A bulk donor with uniaxial chiral spin–orbit coupling, in a Zeeman field

In effective atomic units, H = ½p² + 0.6(σ_xp_x + σ_yp_y) + ½σ_zp_z − 0.2σ_z − 1/r, with Pauli matrices σ. Enclose E, the lowest level with J_z = L_z + σ_z/2 = −3/2, in the 3D continuum.

Bounds, including intermediate ones, are rounded outwards (lower ones down, upper ones up), and each ε up to which W ≥ 0 is proved is rounded down. Gaps and percentages come from the printed numbers.

Without the attraction, H₀ has the lowest band ½p² − √((0.6p_x)² + (0.6p_y)² + (½p_z − 0.2)²). At its minimum the spin lies along the field, and the energy is E₀ = −0.5²/2 − 0.2 = −0.325.

Absorbing the coupling into a matrix gauge field costs at most (0.25 + 0.36 + 0.36)/2, so the diamagnetic inequality gives E ≥ −0.5 − 0.485 − 0.2 = −1.185. Giving 0.245p² to the attraction puts its lowest level in this sector, n = 2, at −0.125/0.49. Then the band of H₀ − 0.245p² starts at −0.6²/1.02 − 0.51·0.2²/0.22 ≥ −0.4457. Together, E ≥ −0.7009. From above, the trial function r e^(−λr) with nℓ, m, spin = 2p, −1, ↓ has ⟨H⟩ = 0.5λ² − 0.5λ + 0.2, and λ = 0.5 gives E ≤ 0.075.

To prove E ≥ ε, show that H − ε has no negative eigenvalue. For a share t of the kinetic energy, write H − ε = [t(p² + λ²)/2 − 1/r] + W. The bracket is diagonal in the Sturmians, which are Coulomb functions with the common exponent λ and ⟨1/r⟩ = 1, here times i^ℓ. Its entries are tλn − 1, with n = radial nodes + ℓ + 1, so only the first few are negative. If W ≥ 0, then W ≥ WP(PWP)⁻¹PW for any projector P (Aronszajn), and with P on a few Sturmians that leaves a finite matrix. For one function φ, with w = ⟨s, Wφ⟩ on each Sturmian s, the determinant changes sign, so that one negative eigenvalue is lifted, if ⟨φ, Wφ⟩ + Σw²/(tλn − 1) < 0. Sturmians left out of a table have w = 0.

Take t = 0.43, λ = 0.9 and ε = −0.594. Then the band of H₀ − 0.215p² starts at −0.5²/1.14 − 0.2 = −239/570. That is at least ε + tλ²/2 = −0.41985, so W ≥ 0. For the single Sturmian φ with nℓ, m, spin = 2p, −1, ↓,
  Wφ = [1.026/r + 0.189 + 0.6(σ_xp_x + σ_yp_y) + ½σ_zp_z − 0.2σ_z]φ.
The table has each operator's element between s and φ at λ = 1. By scaling, w is their sum with the weights 0.189/0.9 = 0.21, 0.6, 0.5 and −0.2/0.9 ≈ −0.22222, plus 1.026 for s = φ.
s (nℓ, m, spin) | overlap | σ_xp_x + σ_yp_y | σ_zp_z | σ_z | w | tλn − 1 | w²/(tλn − 1)
2p, −1, ↓ | 2 | 0 | 0 | −2 | 1.890 | −0.226 | −15.81
3p, −1, ↓ | −1 | 0 | 0 | 1 | −0.4322 | 0.161 | 1.160
3d, −1, ↓ | 0 | 0 | −1 | 0 | −0.5000 | 0.161 | 1.553
3d, −2, ↑ | 0 | 2 | 0 | 0 | 1.200 | 0.161 | 8.944
The last column and ⟨φ, Wφ⟩ = 1.890 add up to −2.3 < 0. That lifts the bracket's only negative entry, so E ≥ −0.594.

Now P takes all Sturmians with n ≤ N. The upper bound is Rayleigh–Ritz's in the same shells, with its own λ, and both are checked in interval arithmetic.
N | functions | λ | t | lower | upper | gap/binding | seconds, given λ
2 | 1 | 0.85 | 0.45 | −0.590 | 0.08 | 3.9 | 0.009
3 | 4 | 0.85 | 0.38 | −0.539 | −0.451 | 0.51 | 0.009
4 | 9 | 0.85 | 0.33 | −0.510 | −0.4875 | 0.13 | 0.009
6 | 25 | 0.85 | 0.31 | −0.49658 | −0.49557 | 0.0059 | 0.01
8 | 49 | 0.85 | 0.31 | −0.495978 | −0.495944 | 2.0e-4 | 0.01
11 | 100 | 0.85 | 0.31 | −0.495958584 | −0.495958408 | 1.0e-6 | 0.02
15 | 196 | 0.85 | 0.31 | −0.49595849196 | −0.49595849181 | 8.8e-10 | 0.04
The binding energy obeys 0.17095849181 ≤ E₀ − E ≤ 0.17095849196, and relative gaps use its lower end. The earlier lower bounds fall short of the best upper one by 403% (diamagnetic inequality), 120% (shared kinetic energy) and 57% (one-function projection).

Perturbation theory from −1/8 adds 0.2 at first order, and −0.845 (ℓ = 2) at second order. Its total, −0.770, is below the best lower bound by 160% of the binding energy.

Keeping only the lowest angular momenta, at N = 8 and the same λ, with t searched afresh:
max ℓ | its weight in ψ at N = 15 (uncertified) | lower | upper
1 | 0.2405 | −0.590 | 0.08
2 | 0.5822 | −0.533 | −0.461
3 | 0.1640 | −0.5017 | −0.4931
4 | 0.0130 | −0.49620 | −0.49585
5 | 2.7e-4 | −0.495983 | −0.495938

At N = 8 and λ = 0.85, a small t leaves more Sturmians with tλn < 1, and a large t makes W ≥ 0 fail sooner:
t | 1/(tλ) | W ≥ 0 is proved up to ε = | lower
0.03 | 39.2 | −0.3398 | none found
0.08 | 14.7 | −0.3648 | none found
0.2 | 5.88 | −0.4285 | −0.496046
0.31 | 3.80 | −0.4932 | −0.495978
0.61 | 1.93 | −0.7529 | −0.753

The best Ritz function's moments (uncertified), with the first trial's in brackets, are ⟨1/r⟩ ≈ 0.317 (0.250), ⟨r⟩ ≈ 3.80 (5.00), ⟨σ_xp_x + σ_yp_y⟩ ≈ −0.647 (0), ⟨σ_zp_z⟩ ≈ −0.185 (0) and ⟨σ_z⟩ ≈ 0.486 (−1.00).

Other levels, bounded the same way:
sector | level | lower | upper | level − E ≥ | ≤
J_z = 1/2 | 1 | −0.99562 | −0.99560 | −0.49967 | −0.49964
J_z = −1/2 | 1 | −0.78553 | −0.78548 | −0.28958 | −0.28952
J_z = 3/2 | 1 | −0.56819 | −0.56818 | −0.07224 | −0.07222

Varying the Zeeman field:
Zeeman field | E₀ | binding at least | at most
0 | −0.18 | 0.28929 | 0.28930
0.1 | −62/275 | 0.23865 | 0.23866
0.2 | −0.325 | 0.17095 | 0.17096
0.4 | −0.525 | 0.11056 | 0.11058
0.8 | −0.925 | 0.08007 | 0.08008